Raising a lower bound a few operators at a time: 4 electrons in 4 orbitals of molecular silicon dioxide with its O1–Si–O3 angle at 100°

Molecular silicon dioxide (O₂Si, SMILES O=[Si]=O, with its heavy atoms numbered from the left), with its O1–Si–O3 angle set to 100°. Bond lengths in Å: O1–Si, Si–O3 1.49. We keep 4 electrons in 4 localized RHF/6-31G* orbitals, and freeze the other 26. Filled in the mean field: 1 = π(O1–Si), 2 = π(Si–O3). Empty: 3 = σ*(O1–Si–O3), 4 = σ*′(O1–Si–O3).

Let a_p and b_p remove an up and a down electron from orbital p, and E_pq = a_p†a_q + b_p†b_q. Then H = Σ h_pq E_pq + ½ Σ (pq|rs) (E_pq E_rs − δ_qr E_ps) is defined by these rounded integrals, with h_pq = h_qp and (pq|rs) = (qp|rs) = (rs|pq). Any others are set to zero. That can drop small repulsion integrals, apart from their mean field, which we add to h. With that and the rounding, this H is only a model of the active space. Energies are in millihartree.
h11 = −1543, h22 = −1543, h33 = −1340, h44 = −950, h12 = 22, h13 = 49, h14 = 62, h23 = −49, h24 = 62
(11|11) = 550, (11|22) = 253, (11|33) = 384, (11|44) = 357, (22|22) = 550, (22|33) = 384, (22|44) = 357, (33|33) = 402, (33|44) = 370, (44|44) = 367
(12|12) = 10, (13|13) = 86, (14|14) = 50, (23|23) = 86, (24|24) = 50, (34|34) = 100
(11|12) = 16, (11|13) = −99, (11|14) = −39, (11|23) = −35, (11|24) = −18, (11|34) = 108, (22|12) = 16, (22|13) = 35, (22|14) = −18, (22|23) = 99, (22|24) = −39, (22|34) = −108, (33|12) = 8, (33|13) = −13, (33|14) = −23, (33|23) = 13, (33|24) = −23, (44|12) = 4, (44|14) = −4, (44|24) = −4
(12|13) = −20, (12|14) = −14, (12|23) = 20, (12|24) = −14, (13|14) = 51, (13|24) = 12, (13|34) = −49, (14|23) = −12, (14|24) = 9, (14|34) = −2, (23|24) = −51, (23|34) = −49, (24|34) = 2

E₀ is the lowest energy of this finite-basis H for 4 electrons with total spin 0. ⟨H⟩ is linear in the moments γ_pq = ⟨E_pq⟩ and Γ(pq|rs) = ⟨E_pq E_rs⟩ − δ_qr γ_ps, the spin-free one- and two-electron reduced density matrices (RDMs). As H is real, we can take the state to be real, with γ_pq = γ_qp and Γ(pq|rs) = Γ(rs|pq) = Γ(qp|sr). Minimizing ⟨H⟩ over all values of the moments that meet a chosen set of necessary conditions is a semidefinite program, and gives a lower bound (the variational 2-RDM method, or bootstrap).

Our operators are the excitations E_pq, the triplet excitations M_pq = √6 b_p†a_q, the singlet pairs S_pq = b_q a_p + b_p a_q, the triplet pairs T_pq = √6 a_q a_p, the hole pairs S† and T†, and c_p = √2 a_p and c†. The square roots only clear fractions. Averaging a state over all directions of its spin leaves γ and Γ unchanged, so we always do so, for trial states too. Then γ and Γ determine the averages of our operators' products. Normal ordering gives
⟨E_pq†E_rs⟩ = δ_pr γ_qs + Γ(qp|rs)
⟨M_pq†M_rs⟩ = 3δ_pr γ_qs − Γ(qp|rs) − 2Γ(qs|rp)
⟨S_pq†S_rs⟩ = Γ(pr|qs) + Γ(ps|qr)
⟨T_pq†T_rs⟩ = Γ(pr|qs) − Γ(ps|qr)
For holes, add 2δ_pq w_rs + 2δ_rs w_pq − δ_ps w_rq − δ_rq w_ps to each Γ(pq|rs), where w = δ − γ.

The N-representability conditions that we impose are:
- Sum rules, two for the number of electrons and one for the total spin: Σ γ_pp = 4, Σ_r Γ(pq|rr) = 3γ_pq and Σ_r Γ(pr|rq) = 0.
- Box bounds: 0 ≤ γ_pp ≤ 2, 0 ≤ Γ(pp|qq) ≤ 4, and any other γ is within ±1 and Γ within ±2.
- ⟨A†A⟩ ≥ 0 for each single operator A above.
- The square O†O has ⟨O†O⟩ ≥ 0 for every real combination O of the operators in a chosen basis, so that their moment matrix ⟨A†B⟩ is positive semidefinite. It has a block for each type of operator, and the constant 1 counts as type E. Complete blocks give the P (S, T), Q (S†, T†) and G (E, M) conditions.

This H is small enough to diagonalize, so we do that first. To make a trial state, we take the main kets of the exact lowest state, and optimize and round their amplitudes. This trial state, which we don't normalize, gives an upper bound. In its kets, pq creates the singlet pair a_p†b_q† + a_q†b_p†, and pp creates a_p†b_p†.
ψ = 200|11 22⟩ − 35|11 33⟩ − 35|22 33⟩ + 16|11 34⟩ − 16|22 34⟩ + 15|12 33⟩ − 8|11 44⟩ − 8|22 44⟩ − 7|11 23⟩ + 7|13 22⟩ + 5|33 44⟩ − 3|13 24⟩ + 3|14 23⟩ + |13 44⟩ − |14 33⟩ − |23 44⟩ − |24 33⟩
Its energy is U ≈ −4132.547, and its correlation energy, counted from its first ket, is 53. The orbitals hold 1.90, 1.90, 0.16 and 0.03 electrons, each rounded separately. By the gap we mean U minus the lower bound, and by a gain or loss a rise or fall of the lower bound. We also solve with complete blocks beforehand, and use that bound and E₀ to judge our progress and decide when to stop.

We start with the operators that act only within orbitals {1, 3}:
Block E: 1, E11, E13, E31, E33
Block M: M11, M13, M31, M33
Block S: S11, S13, S33
Block S†: S11†, S13†, S33†
Block T: T13
Block T†: T13†
Block c: c1, c3
Block c†: c1†, c3†
The bound is then −8930.

At each step we look for single operators or small groups that would rule out the current minimizer, and shortlist them, mainly by cheap estimates that use ψ. We try each candidate by solving again, and keep the one that raises the bound most per operator. Those that we show or work through are picked afterwards: the winner, and a sample that favours large gains and violations. Choices are made before rounding, and ties or very near ties are broken arbitrarily. Gains, losses and computed bounds follow from the rounded gaps, so a very small gain or loss shows as zero. Moments, matrix entries, weights and other diagnostics are each rounded from unrounded values, so they can disagree in the last digits, or show as zero when small. Numbers are computed in floating point unless they are called proved. Proved bounds are rounded outwards, and the windows between them come from the printed numbers, as do percentages. By the minimizer we mean the optimal moments, taken near their analytic centre if they aren't unique.

In tables, O combines the new operators, and perhaps some already in the basis, so that its square has a negative average at the minimizer.

Steps 1 to 10, showing only what we keep:
step | gap | add | O | ⟨O†O⟩ | in ψ | gain
1 | 4797 | E34 | E13 − E34 | −4.0 | 0.14 | 897
2 | 3900 | S22†, S23†, S24† | S22† + S23† − 0.8 S24† | −25 | 0.1 | 1537
3 | 2363 | S34† | S23† − 0.8 S34† | −6.6 | 1.2 | 563
4 | 1800 | S14† | S11† − S14† | −12 | 0.2 | 374
5 | 1426 | S12† | S12† − S14† | −10 | 0.1 | 392
6 | 1034 | S44† | S12† − S13† + S44† | −12 | 3.9 | 329
7 | 705 | E24 | E13 + E24 | −3.8 | 0.12 | 295
8 | 410 | E43 | E34 + E43 | −3.1 | 0.28 | 142
9 | 267.9 | E14 | E14 + E34 | −3.9 | 0.07 | 107.1
10 | 160.8 | E23 | E14 − 0.9 E23 | −3.2 | 0.10 | 81.2

The dual solution is a certificate: it writes ⟨H⟩ as the bound plus nonnegative terms, such as weighted squares. A term's slack is its value in ψ, so the slacks add up to the gap and show where the bound, or ψ, falls short. In a tight certificate, an operator's square can therefore have a large weight only if the operator nearly annihilates ψ. A certificate's split into squares isn't unique, so squares that we quote in different places can come from different splits. If a square averages to −v at the minimizer, forcing it up to zero should raise the bound by about kv²/2, where k is its stiffness. A new operator often gains more than that, since it allows other squares too. One extra solve gives the stiffness of every square: 1/k = gᵀ(∇²Φ)⁻¹g, where g is the gradient of that average with respect to the independent moments, and Φ = −μ Σ log det is the interior-point solver's barrier, summed over the blocks and scalar inequalities, at the central path's point with μ = gap/200.

Step 11. The gap is 79.6. We try 24 candidates, and show 9.
Slack in each block or other part of the certificate, leaving out any that rounds to zero: single operators 1, E 40, S† 39.
(a) The minimizer has Γ(11|34) = −0.70 (−0.06 in ψ; coefficient 216 in ⟨H⟩, counting every term with this moment), Γ(22|22) = 0.95 (1.89 in ψ), γ22 = 1.39 (1.90 in ψ), γ11 = 1.81, γ44 = 0.16, Γ(11|11) = 1.74, Γ(11|22) = 2.55, Γ(22|34) = 0.23 and Γ(34|43) = 0.06. For O = E34 − 0.7 E22 + 0.6 E11,
⟨O†O⟩ = [γ44 + Γ(34|43)] + 0.49[γ22 + Γ(22|22)] + 0.36[γ11 + Γ(11|11)] − 1.4Γ(22|34) + 1.2Γ(11|34) − 0.84Γ(11|22) = 0.22 + 1.15 + 1.28 − 0.32 − 0.84 − 2.14 = −0.65, against 0.067 in ψ.
Adding E22 would give the enlarged matrix the lowest eigenvalue −0.66, whose eigenvector's square has stiffness 330, which suggests a gain of 72. It gains 52.1.
(b) The minimizer has Γ(34|44) = −0.60 (0.00 in ψ; coefficient 0 in ⟨H⟩), γ34 = −0.30 (0.00 in ψ; coefficient 0 in ⟨H⟩), γ33 = 0.63 and Γ(44|44) = 0. For O = E44 + 0.8 E43,
⟨O†O⟩ = [γ44 + Γ(44|44)] + 0.64[γ33 + Γ(34|43)] + 1.6[γ34 + Γ(34|44)] = 0.16 + 0.44 − 1.44 = −0.84, against 0.16 in ψ.
Adding E44 would give eigenvalue −1.0 and stiffness 190, so we expect 95, except that a gain can't exceed the gap. It gains 52.1.
Gains from other candidates: M34 → 18.7; M34 and M44 → 28.1; M42 → 0.6; S24 → 7.0; S24, S34 and S44 → 47.1; S34 and S44 → 34.6; T12† → 7.9.
We keep E22, which counts the electrons in π(Si–O3).

Step 12. The gap is 27.50. We try 24 candidates, and show 12.
Terms with most slack, taking at most one from each block: the square of S12† + 0.91 S22† + 0.51 S11† + 0.41 S23† + … with weight 42 has 10; the square of E24 + 0.51 E34 + 0.44 E14 + 1.24 + … with weight 90 has 8.
(a) The minimizer has Γ(14|23) = 0.54 (0.08 in ψ; coefficient −24 in ⟨H⟩), γ22 = 1.83, γ44 = 0.06, Γ(14|41) = −0.03 and Γ(23|32) = −0.09. For O = E14 − 0.3 E32,
⟨O†O⟩ = [γ44 + Γ(14|41)] + 0.09[γ22 + Γ(23|32)] − 0.6Γ(14|23) = 0.030 + 0.157 − 0.324 = −0.137, against 0.13 in ψ.
Adding E32 would give eigenvalue −0.22 and stiffness 240, so we expect 5.8. It gains 12.68.
(b) The minimizer has Γ(14|14) = −0.25 (−0.08 in ψ; coefficient 50 in ⟨H⟩), γ11 = 1.87, γ33 = 0.24 and Γ(14|32) = 0.018. For O = E14 − 0.9 E23 + 0.4 E41,
⟨O†O⟩ = [γ44 + Γ(14|41)] + 0.81[γ33 + Γ(23|32)] + 0.16[γ11 + Γ(14|41)] − 1.8Γ(14|32) + 0.8Γ(14|14) − 0.72Γ(14|23) = 0.030 + 0.122 + 0.294 − 0.032 − 0.200 − 0.389 = −0.175, against 0.28 in ψ.
Adding E41 would give eigenvalue −0.13 and stiffness 340, so we expect 2.9. It gains 6.12.
Gains from other candidates: E32, E41 and E42 → 21.54; E42 → 3.94; M21 → 1.10; M22 → 0.03; M24 and M32 → 1.94; M24, M32 and M42 → 4.45; S14, S22 and S44 → 2.05; T12† → 0.07; T14† → 0.31; T23† → 0.26.
We keep E32, which moves an electron from π(Si–O3) to σ*(O1–Si–O3). The new certificate has E32 in the square of E14 + 0.91 E34 − 0.25 E32 + 1.7 + …, with weight 49, and its cross terms with E32 supply all of the coefficient −24 of Γ(14|23) in ⟨H⟩.

Step 13. The gap is 14.82. We try 25 candidates, and show 11.
Terms with most slack: the square of S11† + S22† + 0.91 S12† − 0.53 S13† + … with weight 33 has 6.9; the square of E34 − 0.31 E13 − 0.31 E23 − 0.3 E22 + … with weight 132 has 2.3.
(a) The minimizer has Γ(14|14) = −0.23 (−0.08 in ψ; coefficient 50 in ⟨H⟩) and Γ(14|24) = −0.15 (0.00 in ψ; coefficient 18 in ⟨H⟩). For A = E14, B = E32, C = E41 and D = E42,
⟨A†A⟩ = γ44 + Γ(14|41) = 0.034
⟨A†B⟩ = Γ(14|23) = 0.164, ⟨B†B⟩ = γ22 + Γ(23|32) = 1.81
⟨A†C⟩ = Γ(14|14) = −0.230, ⟨B†C⟩ = Γ(14|32) = −0.02, ⟨C†C⟩ = γ11 + Γ(14|41) = 1.88
⟨A†D⟩ = Γ(14|24) = −0.146, ⟨B†D⟩ = Γ(23|42) = −0.01, ⟨C†D⟩ = γ12 + Γ(14|42) = −0.03, ⟨D†D⟩ = γ22 + Γ(24|42) = 1.88
So O = A − 0.1B + 0.1C + 0.1D has ⟨O†O⟩ = −0.018, against 0.044 in ψ.
Adding E41 and E42 would give eigenvalue −0.10 and stiffness 640, so we expect 3.2. They gain 8.86, and separately they gain 4.03 and 4.10.
(b) The minimizer has Γ(14|24) = −0.146 (0.00 in ψ; coefficient 18 in ⟨H⟩), Γ(24|24) = −0.230 (−0.08 in ψ; coefficient 50 in ⟨H⟩), Γ(11|22) = 3.60, Γ(12|21) = −1.80, Γ(12|22) = −0.03, Γ(22|22) = 1.88 and Γ(44|44) = 0.037. For O = S44 + 0.2 S12 + 0.1 S22,
⟨O†O⟩ = 2Γ(44|44) + 0.04[Γ(11|22) + Γ(12|21)] + 0.02Γ(22|22) + 0.8Γ(14|24) + 0.4Γ(24|24) + 0.08Γ(12|22) = 0.074 + 0.072 + 0.038 − 0.117 − 0.092 − 0.002 = −0.027, against 0.095 in ψ.
Adding S12, S22 and S44 would give eigenvalue −0.17 and stiffness 120, so we expect 1.7. They gain 4.40, and separately they gain 0.00, 0.00 and 0.00.
Gains from other candidates: E41 → 4.03; E42 → 4.10; M14 and M41 → 1.16; M21 → 0.55; M22 → 0.04; M34 → 0.11; S22, S24 and S44 → 2.73; S22 and S44 → 2.02; T23† → 0.30.
We keep E41 and E42.

Step 14. The gap is 5.96. We try 22 candidates, and show 7.
Slack by part: single operators 0.9, E 3.3, S† 1.8.
Terms with most slack: the square of E14 + E24 − 0.52 E33 + 1.9 + … with weight 50 has 1.5; the square of S11† + S22† − 0.57 S13† + 0.57 S23† + … with weight 28 has 1.1; the square of M34 with weight 38 has 0.8.
The off-diagonal moments that lower the minimizer's energy most, relative to ψ, are Γ(14|14) = −0.17 (−0.08 in ψ; coefficient 50 in ⟨H⟩), Γ(24|24) = −0.17 (−0.08 in ψ; coefficient 50 in ⟨H⟩), Γ(34|43) = −0.009 (0.019 in ψ; coefficient 100 in ⟨H⟩) and Γ(11|13) = 0.081 (0.068 in ψ; coefficient −198 in ⟨H⟩).
The minimizer has γ12 = −0.060 (−0.045 in ψ; coefficient 44 in ⟨H⟩). For A = M11 and B = M12,
⟨A†A⟩ = 3γ11 − 3Γ(11|11) = 0.018
⟨A†B⟩ = 3γ12 − 3Γ(11|12) = −0.088, ⟨B†B⟩ = 3γ22 − 2Γ(11|22) − Γ(12|21) = 0.23
So O = A + 0.4B has ⟨O†O⟩ = −0.016, against 0.029 in ψ.
Adding M12 would give eigenvalue −0.023 and stiffness 520, so we expect 0.14. It gains 0.11.
Other candidates:
add | lowest eigenvector of the enlarged matrix | eigenvalue −v | eigenvector's square in ψ | k | kv²/2 | gain
E12 | 0.5 E34 + 0.5 E12 + 0.5 E14 − 0.3 E22 + … | −0.019 | 0.014 | 3100 | 0.56 | 1.02
E12, E21 | 0.5 E12 − 0.5 E21 + 0.4 E34 + 0.3 E11 + … | −0.037 | 0.016 | 1900 | 1.3 | 2.57
E21 | 0.5 E34 − 0.5 E21 − 0.5 E24 + 0.3 E11 + … | −0.019 | 0.014 | 3000 | 0.54 | 1.03
M21 | 0.9 M11 − 0.4 M21 + 0.08 M33 + 0.05 M31 + … | −0.032 | 0.016 | 870 | 0.45 | 0.35
S12, S22, S44 | 0.7 S44 + 0.6 S33 + 0.2 S22 + 0.2 S11 + … | −0.11 | 0.015 | 230 | 1.4 | 1.47
T12†, T14†, T24† | 0.7 T13† + 0.5 T14† − 0.4 T24† − 0.3 T12† | −0.037 | 0.013 | 1400 | 1.0 | 0.97
We keep E12 and E21.

Step 15. The gap is 3.39. We try 22 candidates, and show 9.
(a) The minimizer has Γ(11|11) = 1.903 (1.888 in ψ). For A = M11 and B = M21,
⟨A†A⟩ = 3γ11 − 3Γ(11|11) = 0.007
⟨A†B⟩ = −3Γ(11|12) = 0.061, ⟨B†B⟩ = 3γ11 − 2Γ(11|22) − Γ(12|21) = 0.23
So O = A − 0.3B has ⟨O†O⟩ = −0.0089, against 0.029 in ψ.
Adding M21 would give eigenvalue −0.018 and stiffness 1300, so we expect 0.21. It gains 0.22.
(b) The minimizer has Γ(11|11) = 1.903 (1.888 in ψ) and Γ(33|44) = 0.053 (0.028 in ψ). For A = M11, B = M34 and C = M21,
⟨A†A⟩ = 3γ11 − 3Γ(11|11) = 0.007
⟨A†B⟩ = −Γ(11|34) − 2Γ(13|41) = −0.010, ⟨B†B⟩ = 3γ44 − 2Γ(33|44) − Γ(34|43) = 0
⟨A†C⟩ = −3Γ(11|12) = 0.061, ⟨B†C⟩ = −Γ(12|34) − 2Γ(14|32) = 0.03, ⟨C†C⟩ = 3γ11 − 2Γ(11|22) − Γ(12|21) = 0.23
So O = A + 0.9B − 0.3C has ⟨O†O⟩ = −0.043, against 0.051 in ψ.
Adding M21 and M34 would give eigenvalue −0.032 and stiffness 1100, so we expect 0.56. They gain 0.65, and separately they gain 0.22 and 0.16.
(c) The minimizer has Γ(22|33) = 0.138 (0.163 in ψ) and Γ(12|33) = −0.078 (−0.092 in ψ; coefficient 16 in ⟨H⟩). For A = T23†, B = T13† and C = T24†,
⟨A†A⟩ = 6 − 3γ22 − 3γ33 + Γ(22|33) − Γ(23|32) = 0.028
⟨A†B⟩ = −3γ12 + Γ(12|33) − Γ(13|32) = 0.021, ⟨B†B⟩ = 6 − 3γ11 − 3γ33 + Γ(11|33) − Γ(13|31) = 0.027
⟨A†C⟩ = −3γ34 + Γ(22|34) − Γ(23|42) = 0.082, ⟨B†C⟩ = Γ(12|34) − Γ(14|32) = −0.014, ⟨C†C⟩ = 6 − 3γ22 − 3γ44 + Γ(22|44) − Γ(24|42) = 0.20
So O = A − 0.6B − 0.4C has ⟨O†O⟩ = −0.028, against 0.0064 in ψ.
Adding T23† and T24† would give eigenvalue −0.018 and stiffness 1800, so we expect 0.29. They gain 0.37, though neither helps alone.
Gains from other candidates: M12 → 0.13; M12 and M22 → 0.34; M21 and M22 → 0.38; M34 → 0.16; S12, S22 and S44 → 0.44; T14 and T24 → 0.37.
We keep M21 and M34.

Step 16. The gap is 2.739. We try 22 candidates, and show 7.
Slack by part: E 1.12, M 0.59, S† 1.03.
Terms with most slack: the square of M34 + 0.7 M11 − 0.35 M21 + 0.17 M33 + … with weight 20 has 0.6; the square of E24 + 0.86 E14 − 0.49 E33 + 1.56 + … with weight 60 has 0.5; the square of S11† + 0.91 S22† + 0.35 S33† + 0.23 S12† + … with weight 43 has 0.45.
(a) The minimizer has Γ(14|14) = −0.13 (−0.08 in ψ; coefficient 50 in ⟨H⟩) and Γ(14|44) = −0.010 (−0.001 in ψ; coefficient −8 in ⟨H⟩). For A = S44, B = S14, C = S11 and D = S22,
⟨A†A⟩ = 2Γ(44|44) = 0.014
⟨A†B⟩ = 2Γ(14|44) = −0.020, ⟨B†B⟩ = Γ(11|44) + Γ(14|41) = 0.02
⟨A†C⟩ = 2Γ(14|14) = −0.26, ⟨B†C⟩ = 2Γ(11|14) = −0.01, ⟨C†C⟩ = 2Γ(11|11) = 3.78
⟨A†D⟩ = 2Γ(24|24) = −0.25, ⟨B†D⟩ = 2Γ(12|42) = −0.01, ⟨C†D⟩ = 2Γ(12|12) = 0.08, ⟨D†D⟩ = 2Γ(22|22) = 3.79
So O = A + 0.4B + 0.1C + 0.06D has ⟨O†O⟩ = −0.030, against 0.016 in ψ.
Adding S14, S22 and S44 would give eigenvalue −0.049 and stiffness 380, so we expect 0.46. They gain 0.773, and separately they gain 0.000, 0.000 and 0.015.
(b) The minimizer has Γ(11|33) = 0.153 (0.163 in ψ) and γ33 = 0.1637 (0.1620 in ψ). For A = T13†, B = T23† and C = T14†,
⟨A†A⟩ = 6 − 3γ11 − 3γ33 + Γ(11|33) − Γ(13|31) = 0.031
⟨A†B⟩ = −3γ12 + Γ(12|33) − Γ(13|32) = 0.019, ⟨B†B⟩ = 6 − 3γ22 − 3γ33 + Γ(22|33) − Γ(23|32) = 0.034
⟨A†C⟩ = −3γ34 + Γ(11|34) − Γ(13|41) = −0.079, ⟨B†C⟩ = Γ(12|43) − Γ(13|42) = 0.016, ⟨C†C⟩ = 6 − 3γ11 − 3γ44 + Γ(11|44) − Γ(14|41) = 0.23
So O = A − 0.6B + 0.4C has ⟨O†O⟩ = −0.014, against 0.0064 in ψ.
Adding T14† and T23† would give eigenvalue −0.0091 and stiffness 1700, so we expect 0.070. They gain 0.088, though neither helps alone.
Gains from other candidates: M14 → 0.197; M43 → 0.029; S22 and S44 → 0.501; T14, T23 and T24 → 0.098; T14, T24 and T34 → 0.106.
We keep S14, S22 and S44. To see why S44 and S22 go together, note that S44|11 44⟩ = S22|11 22⟩. These kets have amplitudes −8 and 200 in ψ, so they cancel in S44 + 0.04 S22. Its square averages to 0.0075 in ψ, against 0.014 for S44 alone. The new certificate has S22 in the square of S44 + 0.47 S14 + 0.18 S33 + 0.08 S22 + …, with weight 29, and its cross terms with S22 supply 10 of the coefficient 50 of Γ(24|24) in ⟨H⟩.

Step 17. The gap is 1.966. We try 22 candidates, and show 8.
Slack by part: E 0.80, M 0.69, S 0.11, S† 0.37.
Off the diagonal, the energy is lowered most by γ24 = −0.022 (−0.008 in ψ; coefficient 124 in ⟨H⟩), Γ(22|23) = −0.074 (−0.068 in ψ; coefficient 198 in ⟨H⟩) and Γ(14|14) = −0.104 (−0.079 in ψ; coefficient 50 in ⟨H⟩).
add | eigenvector | −v | in ψ | k | kv²/2 | gain
M12 | 0.8 M11 + 0.6 M34 + 0.3 M12 − 0.2 M21 + … | −0.012 | 0.010 | 2800 | 0.20 | 0.343
M12, M22 | 0.6 M11 − 0.5 M22 + 0.5 M34 + 0.3 M12 + … | −0.021 | 0.011 | 1900 | 0.42 | 0.491
M12, M22, M32 | 0.6 M22 − 0.5 M11 − 0.5 M34 − 0.3 M12 + … | −0.027 | 0.0088 | 1800 | 0.66 | 0.666
M43 | M34 + 0.2 M43 − 0.1 M21 − 0.07 M13 + … | −0.011 | 0.0054 | 810 | 0.049 | 0.128
S12 | 0.7 S33 + 0.6 S44 + 0.4 S14 + 0.1 S12 + … | −0.0082 | 0.0041 | 2000 | 0.067 | 0.095
T23, T24, T34 | 0.9 T24 − 0.4 T23 − 0.2 T13 + 0.2 T34 | −0.0048 | 0.0048 | 4900 | 0.056 | 0.054
T14†, T23† | 0.9 T13† + 0.3 T14† − 0.3 T23† | −0.0047 | 0.0041 | 4200 | 0.046 | 0.048
T14†, T24†, T34† | 0.9 T13† + 0.5 T14† − 0.2 T24† + 0.03 T34† | −0.0080 | 0.0041 | 6200 | 0.20 | 0.191
We keep M12, which moves an electron from π(Si–O3) to π(O1–Si) and flips its spin.

Step 18. The gap is 1.623. We try 22 candidates, and show 9.
Terms with most slack: the square of M11 + 0.6 M34 − 0.33 M21 + 0.2 M12 + … with weight 31 has 0.45; the square of E23 + 0.91 E24 + 0.55 E34 − 0.3 E12 + … with weight 33 has 0.40; the square of S11† − 0.3 S13† − 0.23 S23† + 0.18 S34† + … with weight 73 has 0.14.
(a) The minimizer has Γ(33|44) = 0.039 (0.028 in ψ). For A = M34, B = M22, C = M12 and D = M21,
⟨A†A⟩ = 3γ44 − 2Γ(33|44) − Γ(34|43) = 0.0160
⟨A†B⟩ = −Γ(22|34) − 2Γ(23|42) = −0.0058, ⟨B†B⟩ = 3γ22 − 3Γ(22|22) = 0.0347
⟨A†C⟩ = −Γ(12|43) − 2Γ(13|42) = −0.0419, ⟨B†C⟩ = −3Γ(12|22) = 0.0677, ⟨C†C⟩ = 3γ22 − 2Γ(11|22) − Γ(12|21) = 0.253
⟨A†D⟩ = −Γ(12|34) − 2Γ(14|32) = 0.0427, ⟨B†D⟩ = 3γ12 − 3Γ(12|22) = −0.0693, ⟨C†D⟩ = −3Γ(12|12) = −0.117, ⟨D†D⟩ = 3γ11 − 2Γ(11|22) − Γ(12|21) = 0.248
So O = A − 0.9B + 0.3C − 0.3D has ⟨O†O⟩ = −0.0040, against 0.031 in ψ.
Adding M22 would give eigenvalue −0.010 and stiffness 1300, so we expect 0.065. It gains 0.148.
(b) The minimizer has Γ(11|44) = 0.028 (0.031 in ψ) and Γ(13|41) = 0.021 (0.025 in ψ; coefficient 102 in ⟨H⟩). For A = S14, B = S13 and C = S12,
⟨A†A⟩ = Γ(11|44) + Γ(14|41) = 0.0163
⟨A†B⟩ = Γ(11|34) + Γ(13|41) = −0.0373, ⟨B†B⟩ = Γ(11|33) + Γ(13|31) = 0.0875
⟨A†C⟩ = Γ(11|24) + Γ(12|41) = −0.028, ⟨B†C⟩ = Γ(11|23) + Γ(12|31) = −0.053, ⟨C†C⟩ = Γ(11|22) + Γ(12|21) = 1.82
So O = A + 0.4B + 0.03C has ⟨O†O⟩ = −0.00085, against 0.0024 in ψ.
Adding S12 would give eigenvalue −0.0080 and stiffness 2200, so we expect 0.070. It gains 0.108.
Gains from other candidates: M43 → 0.055; M44 → 0.148; S12, S24 and S34 → 0.227; S24 → 0.064; T12, T23 and T24 → 0.057; T12†, T14† and T24† → 0.005; T14†, T24† and T34† → 0.057.
We keep M22, which flips the spin in π(Si–O3).

Step 19. The gap is 1.475. We try 21 candidates, and show 9.
add | eigenvector | −v | in ψ | k | kv²/2 | gain
M23 | 0.7 M11 + 0.5 M34 − 0.4 M22 + 0.2 M23 + … | −0.0042 | 0.0093 | 5700 | 0.050 | 0.092
M24 | 0.7 M11 + 0.5 M34 − 0.3 M22 − 0.3 M24 + … | −0.0034 | 0.0087 | 4000 | 0.023 | 0.057
M32 | 0.6 M11 + 0.5 M34 − 0.5 M22 + 0.05 M32 + … | −0.0062 | 0.0085 | 9100 | 0.17 | 0.175
M43 | 0.8 M34 + 0.3 M22 − 0.3 M11 + 0.2 M43 + … | −0.013 | 0.0016 | 540 | 0.046 | 0.042
S12 | 0.8 S33 + 0.5 S14 + 0.2 S44 + 0.1 S12 + … | −0.0078 | 0.0061 | 1600 | 0.049 | 0.073
S24 | 0.7 S24 + 0.5 S44 − 0.5 S14 + 0.07 S33 + … | −0.0060 | 0.0042 | 4000 | 0.072 | 0.085
S34 | 0.8 S14 − 0.4 S34 + 0.4 S13 − 0.2 S44 + … | −0.0014 | 0.0011 | 15000 | 0.015 | 0.020
T12, T23, T24 | 0.9 T24 − 0.5 T23 − 0.2 T13 − 0.03 T12 | −0.0027 | 0.0046 | 7300 | 0.027 | 0.018
T14†, T24†, T34† | 0.9 T13† + 0.5 T14† − 0.2 T24† + 0.03 T34† | −0.0027 | 0.0046 | 7300 | 0.027 | 0.018
We keep M32, which moves an electron from π(Si–O3) to σ*(O1–Si–O3) and flips its spin. The new certificate has M32 in the square of M11 + 0.71 M34 − 0.59 M22 + 0.05 M32 + …, with weight 18.

Step 20. The gap is 1.300. We try 17 candidates, and show 8.
Slack by part: E 0.72, M 0.29, S 0.09, S† 0.20.
(a) The minimizer has Γ(33|44) = 0.033 (0.028 in ψ) and Γ(34|34) = 0.031 (0.025 in ψ; coefficient 100 in ⟨H⟩). For A = M34, B = M22 and C = M43,
⟨A†A⟩ = 3γ44 − 2Γ(33|44) − Γ(34|43) = 0.0238
⟨A†B⟩ = −Γ(22|34) − 2Γ(23|42) = −0.0156, ⟨B†B⟩ = 3γ22 − 3Γ(22|22) = 0.045
⟨A†C⟩ = −3Γ(34|34) = −0.094, ⟨B†C⟩ = −Γ(22|34) − 2Γ(23|42) = −0.016, ⟨C†C⟩ = 3γ33 − 2Γ(33|44) − Γ(34|43) = 0.41
So O = A + 0.4B + 0.2C has ⟨O†O⟩ = −0.0052, against 0.0039 in ψ.
Adding M43 would give eigenvalue −0.010 and stiffness 550, so we expect 0.028. It gains 0.031.
(b) The minimizer has Γ(12|44) = 0.007 (0.000 in ψ; coefficient 8 in ⟨H⟩). For A = S14 and B = S24,
⟨A†A⟩ = Γ(11|44) + Γ(14|41) = 0.0162
⟨A†B⟩ = Γ(12|44) + Γ(14|42) = 0.0202, ⟨B†B⟩ = Γ(22|44) + Γ(24|42) = 0.0177
So O = A − B has ⟨O†O⟩ = −0.0065, against 0.010 in ψ.
Adding S24 would give eigenvalue −0.0071 and stiffness 3600, so we expect 0.091. It gains 0.102.
(c) The minimizer has Γ(11|44) = 0.0296 (0.0314 in ψ) and Γ(13|42) = 0.0098 (0.0065 in ψ; coefficient 24 in ⟨H⟩). For A = S14, B = S13 and C = S23,
⟨A†A⟩ = Γ(11|44) + Γ(14|41) = 0.01621
⟨A†B⟩ = Γ(11|34) + Γ(13|41) = −0.03755, ⟨B†B⟩ = Γ(11|33) + Γ(13|31) = 0.0893
⟨A†C⟩ = Γ(12|43) + Γ(13|42) = 0.03354, ⟨B†C⟩ = Γ(12|33) + Γ(13|32) = −0.0686, ⟨C†C⟩ = Γ(22|33) + Γ(23|32) = 0.089
So O = A + 0.3B − 0.13C has ⟨O†O⟩ = −0.00015, against 0.0028 in ψ.
Adding S23 would give eigenvalue −0.00050 and stiffness 9500, so we expect 0.001. It gains 0.003.
Gains from other candidates: M14 → 0.003; M14, M24 and M41 → 0.104; M23 → 0.008; M41 → 0.002; S34 → 0.019.
We keep S24, which takes a singlet pair from π(Si–O3) and σ*′(O1–Si–O3). Since S24 takes an electron from the nearly empty σ*′(O1–Si–O3), it nearly annihilates ψ, and its square averages to only 0.018 there. The new certificate has S24 in the square of S24 − 0.95 S14 + 0.72 S44 + 0.12 S33 + …, with weight 10.

Step 21. The gap is 1.198. We try 18 candidates, and show 8.
Terms with most slack: the square of E24 + 0.68 E23 + 0.57 E13 − 0.44 E14 + … with weight 24 has 0.29; the square of M11 − 0.84 M22 + 0.63 M34 − 0.43 M21 + … with weight 15 has 0.26.
add | eigenvector | −v | in ψ | k | kv²/2 | gain
M14, M23, M41 | 0.7 M14 + 0.5 M13 − 0.2 M11 − 0.2 M34 + … | −0.010 | 0.0048 | 1100 | 0.055 | 0.156
M14, M24, M41 | 0.7 M14 + 0.4 M13 + 0.4 M24 − 0.3 M11 + … | −0.013 | 0.0083 | 600 | 0.051 | 0.119
M24 | 0.7 M11 + 0.4 M34 − 0.3 M22 − 0.2 M24 + … | −0.00037 | 0.0078 | 7500 | 0.001 | 0.002
M43 | 0.8 M34 + 0.4 M22 − 0.3 M13 + 0.2 M43 + … | −0.0046 | 0.0023 | 730 | 0.008 | 0.007
S12, S23 | 0.6 S24 + 0.5 S44 + 0.5 S33 + 0.3 S14 + … | −0.0059 | 0.0024 | 2200 | 0.038 | 0.062
S23 | 0.7 S44 + 0.7 S24 − 0.3 S23 − 0.07 S13 + … | −0.0026 | 0.0017 | 3100 | 0.010 | 0.027
S23, S34 | 0.8 S34 + 0.4 S44 − 0.4 S23 − 0.3 S13 + … | −0.0083 | 0.0037 | 1200 | 0.041 | 0.090
S34 | 0.8 S34 + 0.3 S44 − 0.3 S13 − 0.2 S24 + … | −0.0032 | 0.0016 | 3200 | 0.016 | 0.024
We keep M14, M23 and M41.

Step 22. The gap is 1.042. We try 14 candidates, and show 7.
add | eigenvector | −v | in ψ | k | kv²/2 | gain
M24 | 0.7 M14 + 0.5 M13 + 0.4 M24 − 0.3 M22 + … | −0.0019 | 0.0067 | 2400 | 0.004 | 0.009
M24, M42 | 0.7 M24 − 0.5 M23 + 0.3 M14 + 0.2 M13 + … | −0.010 | 0.0032 | 840 | 0.042 | 0.108
M24, M42, M43 | 0.6 M24 − 0.5 M23 + 0.4 M34 + 0.3 M14 + … | −0.012 | 0.0034 | 800 | 0.058 | 0.196
M43 | 0.8 M34 − 0.4 M13 − 0.4 M11 + 0.2 M43 + … | −0.0062 | 0.0025 | 900 | 0.017 | 0.024
S12 | 0.5 S44 + 0.5 S33 + 0.5 S14 + 0.1 S12 + … | −0.0042 | 0.0029 | 3300 | 0.029 | 0.046
T12, T23, T24 | 0.9 T24 − 0.5 T23 − 0.2 T13 − 0.03 T12 | −0.00051 | 0.0043 | 13000 | 0.002 | 0.002
T14†, T24†, T34† | 0.9 T13† + 0.5 T14† − 0.2 T24† + 0.03 T34† | −0.00051 | 0.0043 | 13000 | 0.002 | 0.002
We keep M24, M42 and M43.

With 33 operators added, the bound is −4133.393 and the gap is 0.846. We stop here, because little is left to gain in this way.

To judge what completing one block would gain, we can add up kv²/2 over the negative eigenvectors that it would have at the last minimizer:
block | lowest eigenvalue | Σ kv²/2 | gain
E | 0 | 0 | 0.000
M | 0 | 0 | 0.000
S | −0.0074 | 0.093 | 0.140
T | −0.0024 | 0.021 | 0.022
T† | −0.0024 | 0.021 | 0.022
Completing every block, which gives all of P, Q and G, would leave a gap of 0.693. Adding the T1 and T2 conditions as well, ⟨O†O + OO†⟩ ≥ 0 for every cubic O, would leave 0.093.

A cheaper search takes the candidate with the highest score per operator at each step, without trying the others. Let −v be the lowest eigenvalue that the candidate's block would have at the minimizer, and s the average in ψ of that eigenvector's square. To offset the factors √6, we divide the violations in blocks M, T and T† by 3 before comparing them. From the same start, each score picks up to 13 operators, and stops sooner if it finds no candidate that fits. These are its picks, and the gap after each:
By the violation v: S14 → 4119; S44 → 3690; S34 → 2942; S22 → 2367; S24 → 1956; S23 → 1571; S12 → 1207; E24 → 964; E21 → 763; E23 → 529; E34 → 170.5; S22† → 140.3; S12† → 120.2.
By the relative violation v/(v + s): S22† → 4536; S23† → 4029; S12† → 3617; T12† → 3586; T23† → 3534; M24 → 3409; M23 → 2984; M22 → 2842; S14† → 1841; T14† → 1601; T24† → 1591; M43 → 1470; M21 → 1377.
By their product v²/(v + s): S22† → 4536; S14† → 3975; S24† → 3703; S23† → 2679; S34† → 1918; S12† → 1547; S44† → 1258; S44 → 1101; E24 → 861; E14 → 526; E34 → 184.8; E23 → 106.7; S34 → 66.5.
The search above left 27.50 after 13 operators.

The sum-of-squares certificate for the conditions that we chose, rounded to rational numbers and verified in exact arithmetic, proves E₀ ≥ −4133.393. These are some of its main squares:
weight | operator | slack
182 | E34 + 0.53 E11 − 0.53 E22 − 0.42 E13 + … | 0.08
126 | E24 − 0.38 E23 + 0.23 E13 + 0.2 + … | 0.12
114 | E14 + 0.3 E13 − 0.29 E23 + 0.15 + … | 0.11
22 | M13 + 0.82 M14 − 0.5 M34 − 0.35 M23 + … | 0.10
19 | S11† + 0.91 S22† + 0.34 S33† − 0.1 S14† + … | 0.04
16 | M23 − 0.82 M24 − 0.59 M34 − 0.26 M32 + … | 0.10
Note that E11|11 22⟩ = E22|11 22⟩. So this ket of ψ is annihilated by E11 − E22. Its square averages to 0.33 in ψ, against 3.8 for E11 alone.
Since E24 takes an electron from the nearly empty σ*′(O1–Si–O3), it nearly annihilates ψ, and its square averages to only 0.019 there.
Note that S11†|22 33⟩ = S33†|11 22⟩. These kets have amplitudes −35 and 200 in ψ, so they cancel in S11† + 0.17 S33†. Its square averages to 0.054 in ψ, against 0.16 for S11† alone.

With the trial state, we have proved −4133.393 ≤ E₀ ≤ −4132.546, a window of 0.847, or 1.6% of ψ's correlation energy. Our earlier diagonalization gave E₀ ≈ −4132.640, so the lower bound is off by 0.753 and the upper by 0.094.